Is there a gap in a qubit chain with the move 001 ↔ 010?

Each site of an infinite chain has the states |0⟩, |1⟩, and H = Σhᵢ, where hᵢ acts on 3 consecutive sites as P₁ + 2P₂, with orthogonal projectors on
P₁: 2|001⟩ − |010⟩
P₂: the span of |100⟩, |111⟩
Bound Δ, the infimum of the positive spectrum over all finite defects and domain walls between zero-energy states.

All bounds are rounded outwards (lower ones down, upper ones up). The percentage width comes from the printed bounds, as does the percentage after “at least”, which is rounded down.

The moves conserve the count N(1). Up to period 3, the repeating patterns on which no term acts are 0 and 011.

Upper bounds. H maps a finite defect in such patterns only to other shapes and positions of it, and any positive level among these is at least Δ (z is the Bloch phase per step, tried at ±1). A search of hundreds of defects for low levels gave these examples:
- …000 1 000… only hops, in steps of 1. On it 5H = 15 − 2z − 2z⁻¹. At z = 1 this is 11/5.
- …101101 011 000… and …110110 0111 000… form a closed class, which stays in place. On it 5H = [[11,−2], [−2,34]]. Here the lowest level is (45 − √545)/10 ≤ 2.166.
- …101101 011011… and …110110 01 110110… form a closed class, which stays in place. On it 5H = [[1,−2], [−2,24]]. Here the lowest level is (25 − √545)/10 ≤ 0.165477.

On 4 sites, h₁+h₂ splits the strings on which it acts into connected classes:
0001 0010 0100: [[4,−2,0], [−2,5,−2], [0,−2,11]]/5, characteristic polynomial 25x³ − 100x² + 111x − 32, eigenvalues 0.451, 1.22, 2.33
0011 0101: [[4,−2], [−2,1]]/5, eigenvalues 0, 1
0111 (and 3 more with this spectrum): 2
1001 1010: [[14,−2], [−2,1]]/5, characteristic polynomial 5x² − 15x + 2, eigenvalues (15 − √185)/10, (15 + √185)/10
1111: 4

On 5 sites, h₁+h₂+h₃ has these classes:
00001 00010 00100 01000: [[4,−2,0,0], [−2,5,−2,0], [0,−2,15,−2], [0,0,−2,11]]/5, characteristic polynomial 25x⁴ − 175x³ + 407x² − 361x + 96, eigenvalues 0.462, 1.25, 2.06, 3.23
00011 00101 00110 01001 01010: [[4,−2,0,0,0], [−2,5,0,−2,0], [0,0,4,0,−2], [0,−2,0,15,−2], [0,0,−2,−2,2]]/5, characteristic polynomial 625x⁵ − 3750x⁴ + 7275x³ − 5750x² + 1724x − 128, eigenvalues 0.108, 0.465, 1.02, 1.27, …
00111 01011 (and 2 more with this spectrum): [[14,−2], [−2,1]]/5, characteristic polynomial 5x² − 15x + 2, eigenvalues (15 − √185)/10, (15 + √185)/10
01100 (and 5 more with this spectrum): 2
01111 (and 2 more with this spectrum): 4
10001 10010 10100: [[14,−2,0], [−2,15,−2], [0,−2,11]]/5, eigenvalues 2, 13/5, 17/5
11111: 6

Lower bounds. Let εₘ be the least nonzero level of m consecutive terms with open ends. Terms more than 2 apart commute, so their products are ≥ 0, and ‖h‖ ≤ 2. Squaring the block and adding its translates, as Knabe did, then gives Δ ≥ (mεₘ − 2² × 2)/(m − 2), which no length below makes positive. More flexibly, a semidefinite program makes Σᵢⱼhᵢhⱼ/(m − |i − j|) − γΣhᵢ/m + Y⊗1 − 1⊗Y ≥ 0 on the block, where Y acts on the excited states of m − 1 terms, within each class of strings that they connect. Over all translates Y cancels and only distant products are missing, so H² ≥ γH and Δ ≥ γ.
m | largest matrix | εₘ ≥ | in the class of | unknowns in Y | γ | seconds
3 | 5 | 0.1082 | 00011 | 15 | fails (≈ −0.40) | 0.04
4 | 9 | 0.1091 | 000111 | 50 | 0.165476 | 0.2
5 | 14 | 0.1284 | 0001111 | – | not run | 0.04
6 | 28 | 0.1284 | 00011110 | – | not run | 0.08
7 | 48 | 0.1284 | 000111101 | – | not run | 0.2
8 | 90 | 0.1284 | 0001111011 | – | not run | 0.3
9 | 165 | 0.1284 | 00011110110 | – | not run | 0.5

What mattered at m = 4. Each version of that inequality is limited by a worst block state (uncertified), whose products at distance 0, 1, … add up to about the best γ, in units of its energy. With Y = 0 it has 60, ≈0, 40, ≈0% of its energy on successive terms, whereas Y forces equal shares.
version | % of its energy in the leading parts of h | products by distance | γ
Y = 0 | P₁: 60, P₂: 40 | 1.403, ≈0, −2.482, ≈0 | none
no products beyond distance 2 | P₁: 63, P₂: 37 | 1.365, −0.861, −0.861 | none
full | P₁: 82, P₂: 18 | 1.179, −0.685, −0.685, 0.358 | 0.165476

So 0.165476 ≤ Δ ≤ 0.165477, a width of under 0.001% of the upper bound. The level ε₉ ≤ 0.1285, with 5, 8, 79, ≈0, 8, ≈0, ≈0, ≈0, ≈0% of its energy on successive terms, lies at least 22% below Δ: the ends put it inside the bulk gap.